Two strictly correlated electrons in a dome-shaped dot

In the continuous plane, two electrons have a density ρ ∝ (1 − r²/4) for r < 2. Pairs at distance d repel with w = exp(−d/5)/d. V is the least mean repulsion of any plan, a joint distribution of the two positions with density ρ.

Bounds on the repulsion are rounded outwards (lower ones down, upper ones up). Gaps come from the printed numbers.

The distance is at most r₁ + r₂, with equality on opposite sides of the centre. Its mean is therefore at most ∫rρ = 32/15, and as w is falling and convex, V ≥ w(∫rρ) ≥ 0.305. Convexity also makes it best to match small radii with large ones, since swapping partners brings two distances closer together whenever one pair has both larger radii. With N(r) the mean number within r, the optimal plan has N(r₁) = t and N(r₂) = 2 − t, for t uniform in (0, 1). The two radii meet at r = 1.08.

To bound its energy, cut t into K equal slices. Since w is convex, a pair's mean repulsion in a slice is at least w at its mean distance (Jensen), and at most the chord of w there, drawn across all distances that the positions' ranges allow (w at the least, if they are unbounded). For K = 5, with the chords from unrounded radii:
t | inner radius | outer radius | mean distance | repulsion ≥ | ≤
0 to 0.2 | 0 to 0.453 | 1.65 to 2.00 | 0.30045 + 1.7748 | 0.31818 | 0.33695
0.2 to 0.4 | 0.453 to 0.650 | 1.49 to 1.65 | 0.55634 + 1.5671 | 0.30797 | 0.31143
0.4 to 0.6 | 0.650 to 0.808 | 1.35 to 1.49 | 0.73106 + 1.4148 | 0.30339 | 0.30567
0.6 to 0.8 | 0.808 to 0.950 | 1.21 to 1.35 | 0.87991 + 1.2783 | 0.30091 | 0.30277
0.8 to 1 | 0.950 to 1.08 | 1.08 to 1.21 | 1.0164 + 1.1475 | 0.29978 | 0.30149

Averaging over the slices, with the last upper bound standing for V in gap/V:
K | V ≥ | V ≤ | gap/V | time
1 | 0.305 | 0.446 | 46% | <0.01 s
2 | 0.306 | 0.339 | 11% | <0.01 s
5 | 0.306046 | 0.311662 | 1.8% | <0.01 s
20 | 0.30606 | 0.30649 | 0.14% | 0.01 s
100 | 0.3060665 | 0.3060870 | 0.0067% | 0.06 s
500 | 0.30606660 | 0.30606770 | 0.00036% | 0.3 s

The dual certificate is the Kantorovich potential u, with u′(r) = w′(r + f), where f is the partner's radius, and u(∞) = 0. Then u(r₁) + u(r₂) − w(d) is greatest on the plan, where it equals 0.754, so V = ∫ρu − 0.754. Uncertified values:
r | N(r) | f | w(r + f) | u(r) | u(f)
0.1 | 0.010 | 1.928 | 0.329 | 0.731 | 0.352
0.22 | 0.048 | 1.84 | 0.322 | 0.704 | 0.372
0.39 | 0.149 | 1.705 | 0.314 | 0.668 | 0.401
0.56 | 0.301 | 1.564 | 0.308 | 0.632 | 0.430
0.69 | 0.448 | 1.452 | 0.304 | 0.605 | 0.453
0.81 | 0.602 | 1.343 | 0.302 | 0.581 | 0.475
0.92 | 0.757 | 1.241 | 0.300 | 0.559 | 0.496
1 | 0.875 | 1.164 | 0.300 | 0.543 | 0.511
1.1 | 1.027 | 1.065 | 0.300 | 0.524 | 0.531
1.3 | 1.333 | 0.857 | 0.301 | 0.484 | 0.572
1.5 | 1.617 | 0.635 | 0.306 | 0.443 | 0.617
1.7 | 1.846 | 0.396 | 0.314 | 0.402 | 0.666